Gap of a frustration-free condensate with 6 modes

N bosons with annihilators a, b, c, d, e, f have the Hamiltonian H/N, where H = B₁†B₁ + 2B₂†B₂ + B₃†B₃ + 2B₄†B₄ + 2B₅†B₅ + B₆†B₆ + B₇†B₇ + B₈†B₈ + 2B₉†B₉ + B₁₀†B₁₀ + B₁₁†B₁₁ + B₁₂†B₁₂ + 2B₁₃†B₁₃ and
B₁ = ac − 2b²
B₂ = ad − bc
B₃ = 2ae − bd
B₄ = 4ae − c²
B₅ = af − be
B₆ = 4af − cd
B₇ = 2bd − c²
B₈ = 4be − cd
B₉ = 2bf − ce
B₁₀ = 4bf − d²
B₁₁ = 2ce − d²
B₁₂ = cf − de
B₁₃ = df − 2e²
Bound the least nonzero level Δ as N → ∞.

All bounds are rounded outwards (lower ones down, upper ones up). The percentage width comes from the printed bounds.

H is a sum of positive terms hᵢⱼ, one for each pair of particles. On monomials in the creation operators it acts by differentiation, and is an integer matrix. It conserves n(b) + 2n(c) + 3n(d) + 4n(e) + 5n(f). Two particles: H = [[1,−4], [−2,8]] on ac,b²; H = [[2,−2], [−2,2]] on ad,bc; H = [[36,−2,−16], [−2,5,−4], [−8,−2,6]] on ae,bd,c²; H = [[18,−2,−4], [−2,18,−4], [−4,−4,2]] on af,be,cd; H = [[24,−4,−8], [−4,6,−4], [−4,−2,4]] on bf,ce,d²; H = [[1,−1], [−1,1]] on cf,de; H = [[2,−8], [−4,16]] on df,e²; and H = 0 on any other pair. So a pair term has norm at most 39.818.

Upper bounds. A condensate φ on which every B vanishes has zero energy. Move one boson to an eigenvector of the weighted sum of ∇B∇Bᵀ/|φ|². That state is an eigenstate of H/N up to an error of order 1/√N, so each nonzero eigenvalue x is at least Δ. A search for condensates with low x gave these examples. By amplitudes a:b:c:d:e:f,
1:0:0:0:0:0 has [[0,0,0,0,0,0], [0,0,0,0,0,0], [0,0,1,0,0,0], [0,0,0,2,0,0], [0,0,0,0,36,0], [0,0,0,0,0,18]], x²(x − 1)(x − 2)(x − 18)(x − 36) = 0, so Δ ≤ 1.
0:0:0:0:0:1 has [[18,0,0,0,0,0], [0,24,0,0,0,0], [0,0,1,0,0,0], [0,0,0,2,0,0], [0,0,0,0,0,0], [0,0,0,0,0,0]], x²(x − 1)(x − 2)(x − 18)(x − 24) = 0, so Δ ≤ 1.
1:2:8:16:16:32 has [[28224,−1856,−4152,−1056,448,576], [−1856,30656,−3560,−4464,−480,1504], [−4152,−3560,3849,−1348,0,64], [−1056,−4464,−1348,4502,−4420,608], [448,−480,0,−4420,8940,−2244], [576,1504,64,608,−2244,690]]/1605, so Δ ≤ 2.443.
1:1:2:2:1:1 has [[66,−22,−42,−6,34,18], [−22,86,−28,−18,6,22], [−42,−28,66,−11,−30,−10], [−6,−18,−11,50,−32,−22], [34,6,−30,−32,114,−30], [18,22,−10,−22,−30,54]]/12, x²(432x⁴ − 15696x³ + 206601x² − 1169660x + 2405362) = 0, so Δ ≤ 5.700.

Lower bounds. H² sums products of pair terms that coincide (≥ 0), share one particle (T) or are disjoint (R ≥ 0). If T + tR ≥ κH for n particles and some fixed t, averaging over the n-subsets of N particles gives T + tR(n − 3)/(N − 3) ≥ κH(N − 2)/(n − 2). For large N the left side is at most H², so Δ ≥ κ/(n − 2). For n = 3, κ is the least generalized eigenvalue away from the zero mode. On the worst classes of connected states on which H acts:
a²c,ab²: H = [[2,−4], [−4,8]], T = [[2,−4], [−4,8]], κ = 1
a²f,abe,acd,b²d,bc²: H = [[36,−2,−4,0,0], [−4,54,−4,−4,−16], [−8,−4,5,−4,−4], [0,−2,−2,18,−4], [0,−8,−2,−4,10]], T = [[648,−108,−84,24,48], [−216,1304,−108,−108,−328], [−168,−108,36,−24,36], [24,−54,−12,210,−60], [48,−164,18,−60,64]], 869κ⁴ − 46491κ³ + 781350κ² − 3912300κ − 3087720 = 0, κ = −0.6902
abf,ace,ad²,b²e,bcd,c³: H = [[42,−4,−8,−4,−4,0], [−4,43,−4,−4,−2,−48], [−4,−2,8,0,−2,0], [−2,−2,0,44,−4,0], [−4,−2,−4,−8,9,−12], [0,−8,0,0,−2,18]], T = [[868,−204,−160,−184,−92,240], [−204,772,−156,−280,82,−912], [−80,−78,40,40,−6,120], [−92,−140,40,1224,−128,144], [−92,82,−12,−256,84,−192], [40,−152,40,48,−32,216]], κ = −0.7858
aef,bdf,be²,c²f,cde,d³: H = [[54,−2,−4,−16,−4,0], [−2,31,−8,−4,−4,−24], [−2,−4,52,0,−4,0], [−8,−2,0,8,−1,0], [−4,−4,−8,−2,9,−12], [0,−4,0,0,−2,12]], T = [[1300,−56,−264,−312,−140,96], [−56,420,−480,−104,36,−360], [−132,−240,1800,56,−148,144], [−156,−52,56,26,25,60], [−140,36,−296,50,73,−132], [16,−60,48,20,−22,96]], κ = −5.322
af²,bef,cdf,ce²,d²e: H = [[36,−2,−4,0,0], [−4,42,−4,−8,−8], [−8,−4,5,−8,−2], [0,−4,−4,28,−4], [0,−4,−1,−4,6]], T = [[648,−84,−84,48,24], [−168,884,−60,−288,−136], [−168,−60,33,−80,46], [48,−144,−40,456,−88], [24,−68,23,−88,26]], 44κ⁴ − 2283κ³ + 36119κ² − 122472κ − 811188 = 0, κ = −3.129
cf²,def,e³: H = [[2,−1,0], [−2,3,−24], [0,−4,48]], T = [[2,−3,24], [−6,69,−792], [8,−132,1536]], κ² − 33κ + 30 = 0, κ = (33 − √969)/2
That proves nothing.
For n = 4, t = 1, κ is the least generalized eigenvalue away from the zero mode. On the worst classes of connected states on which H acts:
a³c,a²b²: H = [[3,−4], [−6,8]], T + R = [[6,−8], [−12,16]], κ = 2
the 11 states connected to a²df: κ = 2.465
the 11 states connected to abf²: κ = 0.03427
the 11 states connected to acf²: κ = −1.890
the 9 states connected to adf²: κ = 1.187
the 8 states connected to aef²: κ = −2.170
af³,bef²,cdf²,ce²f,d²ef,de³: H = [[54,−2,−4,0,0,0], [−6,66,−4,−8,−8,0], [−12,−4,8,−8,−2,0], [0,−8,−8,29,−4,−3], [0,−8,−2,−4,10,−24], [0,0,0,−1,−8,51]], T + R = [[1944,−168,−168,48,24,0], [−504,2920,−120,−488,−360,216], [−504,−120,84,−112,32,72], [144,−488,−112,578,−44,−138], [72,−360,32,−44,244,−1020], [0,72,24,−46,−340,1926]], κ = −0.4082
cf³,def²,e³f: H = [[3,−1,0], [−3,5,−24], [0,−8,48]], T + R = [[6,−6,24], [−18,146,−840], [24,−280,1632]], κ² − 36κ + 64 = 0, κ = 18 − 2√65
That proves nothing.

Lower bounds on Δ as n grows. Knabe's version uses only the n-particle gap ε and the pair term's norm, and the other columns are κ/(n − 2):
n | largest matrix | gap ε of H ≥ | Knabe (ε − 39.818)/(n − 2) | t = 0 | t = 1 | t = 100 | seconds
3 | 6 | 2.957 | none | fails (≈ −5.3) | fails (≈ −5.3) | fails (≈ −5.3) | 0.06
4 | 12 | 3.916 | none | fails (≈ −1.6) | fails (≈ −1.1) | 0.937 | 0.1
5 | 20 | 4.877 | none | fails (≈ −0.17) | 0.148 | 0.939 | 0.2
7 | 49 | 6.804 | none | 0.692 | 0.943 | 0.943 | 0.4
10 | 141 | 9.705 | none | 0.947 | 0.947 | 0.947 | 2

So 0.947 ≤ Δ ≤ 1, a width of 5.3% of the upper bound. A worst state (uncertified) at n = 10, t = 100 has mean composition ≈0:≈0:9:1:1:89%, against 0:0:0:0:0:100% for the nearest tied best condensate above.